Carrying a lower bound's operators from one geometry to the next: one C–N σ and one π bond of Cu(CN)₄⁻

Cu(CN)₄⁻, square planar at the metal. Bond lengths in Å: C8–N9 1.17. We keep 4 electrons in 4 localized RHF/6-31G orbitals, and freeze the other 78. Filled in the mean field: 1 = σ(C8–N9), 2 = π(C8–N9). Empty: 3 = π*(C8–N9), 4 = σ*(C8–N9).

Let a_p and b_p remove an up and a down electron from orbital p, and E_pq = a_p†a_q + b_p†b_q. Then H = Σ h_pq E_pq + ½ Σ (pq|rs) (E_pq E_rs − δ_qr E_ps) is defined by these rounded integrals, with h_pq = h_qp and (pq|rs) = (qp|rs) = (rs|pq). Any others are set to zero. That can drop small repulsion integrals, apart from their mean field, which we add to h. With that and the rounding, this H is only a model of the active space. Energies are in millihartree.
h11 = −3002, h22 = −1928, h33 = −1601, h44 = −1229, h14 = 113, h23 = 115
(11|11) = 851, (11|22) = 577, (11|33) = 581, (11|44) = 750, (22|22) = 504, (22|33) = 517, (22|44) = 549, (33|33) = 555, (33|44) = 576, (44|44) = 716
(12|12) = 76, (13|13) = 31, (14|14) = 153, (23|23) = 158, (24|24) = 32, (34|34) = 47
(11|14) = −56, (11|23) = −44, (22|14) = −28, (22|23) = −35, (33|14) = −27, (33|23) = −29, (44|14) = −44, (44|23) = −31
(12|13) = −9, (12|34) = 54, (13|24) = 30, (13|34) = −5, (14|23) = 117

E₀ is the lowest energy of this finite-basis H for 4 electrons with total spin 0. ⟨H⟩ is linear in the moments γ_pq = ⟨E_pq⟩ and Γ(pq|rs) = ⟨E_pq E_rs⟩ − δ_qr γ_ps, the spin-free one- and two-electron reduced density matrices (RDMs). As H is real, we can take the state to be real, with γ_pq = γ_qp and Γ(pq|rs) = Γ(rs|pq) = Γ(qp|sr). Minimizing ⟨H⟩ over all values of the moments that meet a chosen set of necessary conditions is a semidefinite program, and gives a lower bound (the variational 2-RDM method, or bootstrap).

Our operators are the excitations E_pq, the triplet excitations M_pq = √6 b_p†a_q, the singlet pairs S_pq = b_q a_p + b_p a_q, the triplet pairs T_pq = √6 a_q a_p, the hole pairs S† and T†, and c_p = √2 a_p and c†. The square roots only clear fractions. Averaging a state over all directions of its spin leaves γ and Γ unchanged, so we always do so, for trial states too. Then γ and Γ determine the averages of our operators' products. Normal ordering gives
⟨S_pq†S_rs⟩ = Γ(pr|qs) + Γ(ps|qr)
For holes, add 2δ_pq w_rs + 2δ_rs w_pq − δ_ps w_rq − δ_rq w_ps to each Γ(pq|rs), where w = δ − γ.

The N-representability conditions that we impose are:
- Sum rules, two for the number of electrons and one for the total spin: Σ γ_pp = 4, Σ_r Γ(pq|rr) = 3γ_pq and Σ_r Γ(pr|rq) = 0.
- Box bounds: 0 ≤ γ_pp ≤ 2, 0 ≤ Γ(pp|qq) ≤ 4, and any other γ is within ±1 and Γ within ±2.
- ⟨A†A⟩ ≥ 0 for each single operator A above.
- The square O†O has ⟨O†O⟩ ≥ 0 for every real combination O of the operators in a chosen basis, so that their moment matrix ⟨A†B⟩ is positive semidefinite. It has a block for each type of operator, and the constant 1 counts as type E. Complete blocks give the P (S, T), Q (S†, T†) and G (E, M) conditions.

This H is small enough to diagonalize, so we do that first. To make a trial state, we take the main kets of the exact lowest state, and optimize and round their amplitudes. This trial state, which we don't normalize, gives an upper bound. In its kets, pq creates the singlet pair a_p†b_q† + a_q†b_p†, and pp creates a_p†b_p†.
ψ = 500|11 22⟩ − 87|11 33⟩ − 21|22 44⟩ − 12|14 23⟩ + 10|12 34⟩ − 6|11 44⟩ + 6|33 44⟩ − 5|22 33⟩
Its energy is U ≈ −6399.577, and its correlation energy, counted from its first ket, is 51. The orbitals hold 1.99, 1.94, 0.06 and 0.01 electrons. By the gap we mean U minus the lower bound, and by a gain or loss a rise or fall of the lower bound. We also solve with complete blocks beforehand, and use that bound and E₀ to judge our progress and decide when to stop.

We start with the operators that act only within orbitals {1, 4} or {2, 3}:
Complete blocks: c, c†
Block E: 1, E11, E14, E22, E23, E32, E33, E41, E44
Block M: M11, M14, M22, M23, M32, M33, M41, M44
Block S: all but S12, S13, S24 and S34
Block S†: all but S12†, S13†, S24† and S34†
Block T: T14, T23
Block T†: T14†, T23†
The bound is then −6410.86.

At each step we look for single operators or small groups that would rule out the current minimizer, and shortlist them, mainly by cheap estimates that use ψ. We try each candidate by solving again, and keep the one that raises the bound most per operator. Those that we show or work through are picked afterwards: the winner, and a sample that favours large gains and violations. Choices are made before rounding, and ties or very near ties are broken arbitrarily. Gains, losses and computed bounds follow from the rounded gaps, so a very small gain or loss shows as zero. Moments, matrix entries, weights and other diagnostics are each rounded from unrounded values, so they can disagree in the last digits, or show as zero when small. Numbers are computed in floating point unless they are called proved. Proved bounds are rounded outwards, and the windows between them come from the printed numbers, as do percentages. By the minimizer we mean the optimal moments, taken near their analytic centre if they aren't unique.

In tables, O combines the new operators, and perhaps some already in the basis, so that its square has a negative average at the minimizer.

Steps 1 to 3, showing only what we keep:
step | gap | add | O | ⟨O†O⟩ | in ψ | gain
1 | 11.28 | E21, E34 | E34 + 0.7 E21 | −0.067 | 0.0069 | 7.96
2 | 3.32 | E43 | E34 + 0.4 E21 − 0.2 E43 | −0.0030 | 0.0021 | 0.55
3 | 2.770 | E12 | E12 + 0.4 E43 | −0.0030 | 0.00080 | 0.369

The dual solution is a certificate: it writes ⟨H⟩ as the bound plus nonnegative terms, such as weighted squares. A term's slack is its value in ψ, so the slacks add up to the gap and show where the bound, or ψ, falls short. In a tight certificate, an operator's square can therefore have a large weight only if the operator nearly annihilates ψ. A certificate's split into squares isn't unique, so squares that we quote in different places can come from different splits. If a square averages to −v at the minimizer, forcing it up to zero should raise the bound by about kv²/2, where k is its stiffness. A new operator often gains more than that, since it allows other squares too. One extra solve gives the stiffness of every square: 1/k = gᵀ(∇²Φ)⁻¹g, where g is the gradient of that average with respect to the independent moments, and Φ = −μ Σ log det is the interior-point solver's barrier, summed over the blocks and scalar inequalities, at the central path's point with μ = gap/200.

Step 4. The gap is 2.401. We try 20 candidates, and show 10.
Slack in each block or other part of the certificate, leaving out any that rounds to zero: box bounds 0.02, single operators 0.46, E 0.92, M 0.05, S 0.47, S† 0.34, T 0.07, T† 0.07.
Terms with most slack, taking at most one from each block: the square of S23 + 0.94 S14 − 0.09 S44 − 0.04 S33 + … with weight 36 has 0.42; the square of E14 + 0.53 E23 + 0.17 E32 − 0.12 + … with weight 480 has 0.42; the square of S23† + 0.91 S14† − 0.07 S22† − 0.05 S11† + … with weight 26 has 0.30.
add | lowest eigenvector of the enlarged matrix | eigenvalue −v | eigenvector's square in ψ | k | kv²/2 | gain
E13 | 0.7 E13 − 0.5 E12 − 0.4 E34 − 0.2 E43 + … | −0.0026 | 0.00082 | 12000 | 0.041 | 0.042
E13, E24 | 0.7 E13 + 0.7 E24 − 0.04 E12 + 0.04 E34 + … | −0.0056 | 0.00040 | 80000 | 1.3 | 1.236
E24 | 0.7 E24 + 0.5 E34 + 0.4 E12 + 0.2 E21 + … | −0.0026 | 0.00086 | 12000 | 0.041 | 0.042
M13, M24 | 0.7 M13 − 0.7 M24 | −0.017 | 0.0071 | 2500 | 0.36 | 0.188
M13, M24, M31 | 0.9 M24 − 0.5 M13 − 0.03 M31 | −0.020 | 0.0017 | 2500 | 0.50 | 0.235
M13, M24, M42 | 0.9 M13 − 0.5 M24 − 0.03 M42 | −0.020 | 0.0019 | 2500 | 0.50 | 0.234
M13, M42 | M13 − 0.05 M42 | −0.013 | 0.0012 | 2600 | 0.22 | 0.153
S12, S34 | S34 + 0.06 S12 | −0.0077 | 0.00012 | 11000 | 0.33 | 0.176
S12†, S34† | S12† + 0.06 S34† | −0.0077 | 0.00012 | 10000 | 0.30 | 0.176
T12, T34 | T34 − 0.03 T12 | −0.0064 | 0.0012 | 11000 | 0.23 | 0.145
We keep E13 and E24. Since E24 takes an electron from the nearly empty σ*(C8–N9), it nearly annihilates ψ, and its square averages to only 0.0006 there. The new certificate has E24 in the square of E24 + 0.78 E13 + 0.22 E34 + 0.1 E21 + …, with weight 204, and its cross terms with E24 supply 40 of the coefficient 226 of γ14 in ⟨H⟩.

With 6 operators added, the gap is 1.165. We stop here, and accept this gap against the 0.876 that complete blocks would leave. We try removing each operator in turn, and drop 18 that add little. We keep these, with a gap of 1.171:
Block E: all but E11, E31 and E42
Block M: M14, M23, M32, M41
Block S: S11, S22, S33, S44
Block S†: S11†, S22†, S23†, S33†, S44†
Block T†: T14†, T23†

The sum-of-squares certificate for the conditions that we chose, rounded to rational numbers and verified in exact arithmetic, proves E₀ ≥ −6400.748. These are some of its main squares:
weight | operator | slack
731 | E14 + 0.22 E23 + 0.11 E32 − 0.09 + … | 0.11
201 | E23 + 0.17 E32 + 0.07 E41 + 0.09 + … | 0.22
121 | M14 + 0.41 M23 − 0.1 M32 − 0.06 M41 | 0.09
71 | E33 + E22 − 2 + … | 0.07
To see why E14 and E32 go together, note that E14|14 23⟩ = 2 E32|11 22⟩ and E14|12 34⟩ = −E32|11 22⟩. In ψ, |14 23⟩, |12 34⟩ and |11 22⟩ have amplitudes −12, 10 and 500, so they cancel in E14 + 0.068 E32. Its square averages to 0.0035 in ψ, against 0.013 for E14 alone.
Note that E23|11 33⟩ = E32|11 22⟩. These kets have amplitudes −87 and 500 in ψ, so they cancel in E23 + 0.17 E32. Its square averages to 0.0092 in ψ, against 0.068 for E23 alone.
Note that M14|22 44⟩ = −M41|11 22⟩. These kets have amplitudes −21 and 500 in ψ, so they cancel in M14 − 0.042 M41. Its square averages to 0.0024 in ψ, against 0.013 for M14 alone.

With the trial state, we have proved −6400.748 ≤ E₀ ≤ −6399.576, a window of 1.172, or 2.3% of ψ's correlation energy. Our earlier diagonalization gave E₀ ≈ −6399.593, so the lower bound is off by 1.155 and the upper by 0.017.

The next geometry: 4 electrons in 4 orbitals of Cu(CN)₄⁻ with its C8–N9 bond stretched to 2.00 Å. The orbitals are now 1 = σ(C8–N9), 2 = p(C8), 3 = p(N9), 4 = σ*(C8–N9). We number each geometry's orbitals to match the last as well as we can, by their names, integrals and mean-field density, and carry each operator over by those numbers. H now has these integrals:
h11 = −1589, h22 = −1403, h33 = −1185, h44 = −1292, h14 = −159, h23 = 61
(11|11) = 464, (11|22) = 378, (11|33) = 421, (11|44) = 492, (22|22) = 455, (22|33) = 309, (22|44) = 395, (33|33) = 643, (33|44) = 502, (44|44) = 567
(12|12) = 20, (13|13) = 16, (14|14) = 165, (23|23) = 70, (24|24) = 19, (34|34) = 25
(11|14) = −4, (11|23) = 6, (22|14) = 88, (22|23) = −70, (33|14) = −142, (33|23) = 109, (44|14) = −37, (44|23) = 23
(12|13) = 4, (12|24) = 14, (12|34) = −14, (13|24) = −9, (13|34) = −16, (14|23) = −88

As before, we first diagonalize H, solve with complete blocks, and make a trial state:
ψ = 100|11 22⟩ + 34|11 23⟩ − 22|11 33⟩ + 14|14 23⟩ − 13|22 44⟩ + 9|14 22⟩ − 7|14 33⟩ − 4|12 34⟩ + 3|23 44⟩
Its energy is U ≈ −3685.823, and its correlation energy, counted from its first ket, is 93. The orbitals hold 1.88, 1.68, 0.32 and 0.12 electrons.

With the same 29 operators, the bound is −3719.9 and the gap is 34.1. This is what removing some of them would lose, for the last H and for this one:
operator | loss before | loss now
E13 | 22.40 | 67.1
E21 | 1.215 | 1.6
E22 | 1.552 | 162.9
E23 | 84.5 | 169.5
E33 | 2.03 | 494
E34 | 21.24 | 63.1
E41 | 13.52 | 155.3
M23 | 5.31 | 0.0
S22 | 2.94 | 0.5
S22† | 2.48 | 6.7

Step 1. The gap is 34.1. We try 22 candidates, and show 6.
add | eigenvector | −v | in ψ | k | kv²/2 | gain
E31 | 0.8 E34 − 0.4 E21 − 0.4 E31 − 0.2 E13 + … | −0.29 | 0.044 | 400 | 17 | 14.9
E42 | 0.8 E12 − 0.4 E43 + 0.4 E42 + 0.3 E24 + … | −0.30 | 0.054 | 390 | 18 | 16.5
M22 | 0.7 M14 − 0.7 M22 − 0.2 M32 − 0.04 M23 + … | −0.34 | 0.13 | 46 | 2.7 | 3.1
M33 | 0.8 M14 + 0.6 M33 − 0.2 M32 + … | −0.30 | 0.12 | 45 | 2.0 | 2.8
M44 | 0.7 M14 + 0.6 M44 − 0.3 M23 − 0.2 M41 + … | −0.15 | 0.052 | 350 | 3.9 | 4.5
S13, S34 | 0.8 S34 − 0.5 S13 | −0.30 | 0.008 | 240 | 11 | 10.3
We keep E42, which moves an electron from p(C8) to σ*(C8–N9).

Step 2. The gap is 17.56. We try 22 candidates.
Terms with most slack: the square of E14 − 0.59 E33 − 0.45 E23 − 0.34 + … with weight 216 has 6.3; the square of M14 − 0.67 M23 + 0.23 M32 − 0.17 M41 with weight 17 has 1.6.
The off-diagonal moments that lower the minimizer's energy most, relative to ψ, are Γ(14|23) = 0.47 (0.39 in ψ; coefficient −176 in ⟨H⟩, counting every term with this moment), Γ(14|14) = −0.23 (−0.15 in ψ; coefficient 165 in ⟨H⟩), Γ(23|33) = −0.170 (−0.136 in ψ; coefficient 218 in ⟨H⟩) and γ14 = 0.318 (0.296 in ψ; coefficient −318 in ⟨H⟩).
As a check, we then solve for each operator not yet in block E, with these gains: E11 → 0.00; E31 → 1.15.
And for each not yet in block M: M11 → 0.98; M12 → 0.00; M13 → 0.00; M21 → 0.00; M22 → 0.92; M24 → 0.00; M31 → 0.00; M33 → 0.73; M34 → 0.00; M42 → 0.00; M43 → 0.00; M44 → 1.03.
And for each not yet in block S: S12 → 0.00; S13 → 0.00; S14 → 1.93; S23 → 0.79; S24 → 0.00; S34 → 0.00.
And for each not yet in block S†: S12† → 0.00; S13† → 0.00; S14† → 0.84; S24† → 0.00; S34† → 0.00.
The best of these is also the best of our candidates. We keep S14, which takes a singlet pair from σ(C8–N9) and σ*(C8–N9). The new certificate has S14 in the square of S44 − 0.6 S14 + 0.41 S33 + 0.25 S11 + …, with weight 17, and its cross terms with S14 supply −40 of the coefficient −74 of Γ(14|44) in ⟨H⟩.

Step 3. The gap is 15.63. We try 22 candidates, and show 12.
(a) The minimizer has Γ(11|22) = 2.98 (3.21 in ψ) and Γ(12|24) = −0.32 (−0.22 in ψ; coefficient 28 in ⟨H⟩). For A = S12† and B = S24†,
⟨A†A⟩ = 2 − γ11 − γ22 + Γ(11|22) + Γ(12|21) = 0.01
⟨A†B⟩ = −γ14 + Γ(12|24) + Γ(14|22) = −0.25, ⟨B†B⟩ = 2 − γ22 − γ44 + Γ(22|44) + Γ(24|42) = 0.36
So O = A + 0.5B has ⟨O†O⟩ = −0.15, against 0.008 in ψ.
Adding S12† and S24† would give the enlarged matrix the lowest eigenvalue −0.12, whose eigenvector's square has stiffness 380, which suggests a gain of 2.7. They gain 3.82, though neither helps alone.
(b) The minimizer has Γ(33|44) = 0 (0.09 in ψ) and Γ(13|34) = 0.01 (−0.08 in ψ; coefficient −32 in ⟨H⟩). For A = S34, B = S13 and C = S12,
⟨A†A⟩ = Γ(33|44) + Γ(34|43) = 0
⟨A†B⟩ = Γ(13|34) + Γ(14|33) = 0.25, ⟨B†B⟩ = Γ(11|33) + Γ(13|31) = 0.36
⟨A†C⟩ = Γ(13|24) + Γ(14|23) = 0.35, ⟨B†C⟩ = Γ(11|23) + Γ(12|31) = 0.30, ⟨C†C⟩ = Γ(11|22) + Γ(12|21) = 1.50
So O = A − 0.4B − 0.1C has ⟨O†O⟩ = −0.17, against 0.001 in ψ.
Adding S12, S13 and S34 would give eigenvalue −0.15 and stiffness 340, so we expect 3.8. They gain 4.62, though none of them helps alone.
Gains from other candidates: M13 and M43 → 2.79; M22 → 1.20; M33 → 1.41; M44 → 0.49; S13, S24 and S34 → 3.43; S12†, S13† and S24† → 4.60; S12†, S24† and S34† → 4.95; S14† → 0.26; T12†, T24† and T34† → 2.13; T12† and T34† → 1.62.
We keep S12† and S24†. Note that S12†|14 23⟩ = −S24†|11 23⟩ and S12†|12 34⟩ = 2 S24†|11 23⟩. In ψ, |14 23⟩, |12 34⟩ and |11 23⟩ have amplitudes 14, −4 and 34, so they cancel in S12† + 0.65 S24†. Its square averages to 0.012 in ψ, against 0.076 for S12† alone. The new certificate has S24† in the square of S12† + 0.53 S24†, with weight 47, and its cross terms with S24† supply 50 of the coefficient 176 of Γ(14|22) in ⟨H⟩.

Step 4. The gap is 11.81. We try 22 candidates, and show 9.
Slack by part: E 8.7, M 1.1, S 0.3, S† 1.5, T† 0.2.
Terms with most slack: the square of E14 − 0.6 E33 − 0.44 E23 + 0.28 E41 + … with weight 219 has 5.7.
add | eigenvector | −v | in ψ | k | kv²/2 | gain
E31 | 0.7 E34 − 0.4 E13 − 0.3 E21 − 0.2 E31 + … | −0.036 | 0.0059 | 980 | 0.64 | 0.65
M11 | 0.8 M14 − 0.4 M11 − 0.3 M23 − 0.2 M41 + … | −0.047 | 0.022 | 700 | 0.77 | 0.92
M33 | 0.8 M33 − 0.5 M23 + 0.4 M14 − 0.2 M32 + … | −0.079 | 0.078 | 43 | 0.13 | 0.28
S23 | 0.6 S23 + 0.6 S44 − 0.4 S14 + 0.3 S33 + … | −0.10 | 0.027 | 190 | 1.0 | 1.23
S13† | 0.8 S12† + 0.5 S13† + 0.4 S24† | −0.040 | 0.0035 | 590 | 0.47 | 0.78
S14† | 0.6 S22† + 0.5 S14† + 0.5 S11† − 0.3 S23† + … | −0.077 | 0.0081 | 590 | 1.7 | 2.20
S34† | 0.9 S12† + 0.3 S24† − 0.2 S34† | −0.039 | 0.015 | 760 | 0.58 | 1.13
T12, T13, T34 | T34 + 0.2 T13 + 0.08 T12 | −0.025 | 0.012 | 530 | 0.17 | 0.22
T12†, T24† | T12† − 0.3 T24† | −0.0066 | 0.010 | 610 | 0.01 | 0.02
We keep S14†, which puts a singlet pair into σ(C8–N9) and σ*(C8–N9).

With 5 operators added, the gap is 9.61. We stop here, and accept this gap against the 6.56 that complete blocks would leave. We try removing each operator in turn, but drop none.

The sum-of-squares certificate for the conditions that we chose, rounded to rational numbers and verified in exact arithmetic, proves E₀ ≥ −3695.44. These are some of its main squares:
weight | operator | slack
243 | E14 − 0.44 E33 − 0.33 E23 − 0.33 + … | 5.2
65 | S22† − 0.5 S23† + 0.17 S14† + 0.07 S11† + … | 0.3
44 | E33 + 0.71 E23 + 0.42 E44 − 1.31 + … | 0.7
41 | E12 − 0.67 E43 + 0.33 E42 − 0.14 E24 + … | 0.3
Note that S22†|11 33⟩ = −S23†|11 23⟩. These kets have amplitudes −22 and 34 in ψ, so they cancel in S22† − 0.65 S23†. Its square averages to 0.0075 in ψ, against 0.16 for S22† alone.

With the trial state, we have proved −3695.44 ≤ E₀ ≤ −3685.82, a window of 9.62, or 10% of ψ's correlation energy. Our earlier diagonalization gave E₀ ≈ −3686.58, so the lower bound is off by 8.86 and the upper by 0.76.

The next geometry: 4 electrons in 4 orbitals of Cu(CN)₄⁻ with its C8–N9 bond stretched to 2.40 Å. H now has these integrals:
h11 = −1356, h22 = −1356, h33 = −1038, h44 = −1258, h14 = −210, h23 = 31
(11|11) = 412, (11|22) = 328, (11|33) = 414, (11|44) = 435, (22|22) = 501, (22|33) = 215, (22|44) = 395, (33|33) = 715, (33|44) = 425, (44|44) = 503
(12|12) = 12, (13|13) = 18, (14|14) = 162, (23|23) = 13, (24|24) = 20, (34|34) = 18
(11|14) = −24, (11|23) = 7, (22|14) = 124, (22|23) = −42, (33|14) = −172, (33|23) = 55, (44|14) = 15, (44|23) = −3
(12|13) = 3, (12|24) = 14, (12|34) = −5, (13|24) = −2, (13|34) = −17, (14|23) = −37

As before, we first diagonalize H, solve with complete blocks, and make a trial state:
ψ = 50|11 22⟩ + 41|11 23⟩ + 24|14 23⟩ − 9|22 44⟩ + 8|14 22⟩ − 7|11 33⟩ + 5|23 44⟩ + 4|13 24⟩ − 3|14 33⟩
Its energy is U ≈ −3316.950, and its correlation energy, counted from its first ket, is 94. The orbitals hold 1.71, 1.32, 0.68 and 0.29 electrons.

With the same 34 operators, the bound is −3329.00 and the gap is 12.05. This is what removing some of them would lose, for the last H and for this one:
operator | loss before | loss now
E42 | 4.66 | 1.19
M32 | 2.21 | 0.10
S22 | 0.90 | 0.33
S11† | 4.31 | 6.21
S22† | 15.38 | 11.49
S23† | 14.53 | 7.19
S44† | 3.09 | 6.71
T23† | 0.44 | 0.38

We add nothing here, and accept this gap against the 10.02 that complete blocks would leave. We try removing each operator in turn, and drop E34, M14, M23, M32 and M41, which add little. The gap is then 12.40.

The sum-of-squares certificate for the conditions that we chose, rounded to rational numbers and verified in exact arithmetic, proves E₀ ≥ −3329.35. These are some of its main squares:
weight | operator | slack
180 | E14 + 0.54 E22 − 0.5 E33 − 1.02 + … | 8.3
75 | S12† + 0.64 S24† | 0.7
37 | S11† + 0.81 S14† + 0.39 S44† + … | 0.8
25 | E33 + 0.63 E23 + 0.53 E44 − 0.73 + … | 1.0
The operator S14† + 0.4 S44† puts an electron into the combination of orbitals φ1 + 0.4φ4 (where φ_p is orbital p), which already holds 1.91 electrons. So its square averages to only 0.10 in ψ, against 0.51 for S14† alone.

With the trial state, we have proved −3329.35 ≤ E₀ ≤ −3316.95, a window of 12.40, or 13% of ψ's correlation energy. Our earlier diagonalization gave E₀ ≈ −3317.29, so the lower bound is off by 12.06 and the upper by 0.34.

Here is a summary, with the gap that each H has if we give it the final basis, or complete blocks:
C8–N9 in Å | gap at first | added | dropped | kept | gap then | with the final basis | with complete blocks
1.17 | 11.28 | 6 | 18 | 29 | 1.171 | 12.46 | 0.876
2 | 34.1 | 5 | 0 | 34 | 9.61 | 13.95 | 6.56
2.4 | 12.05 | 0 | 5 | 29 | 12.40 | 12.40 | 10.02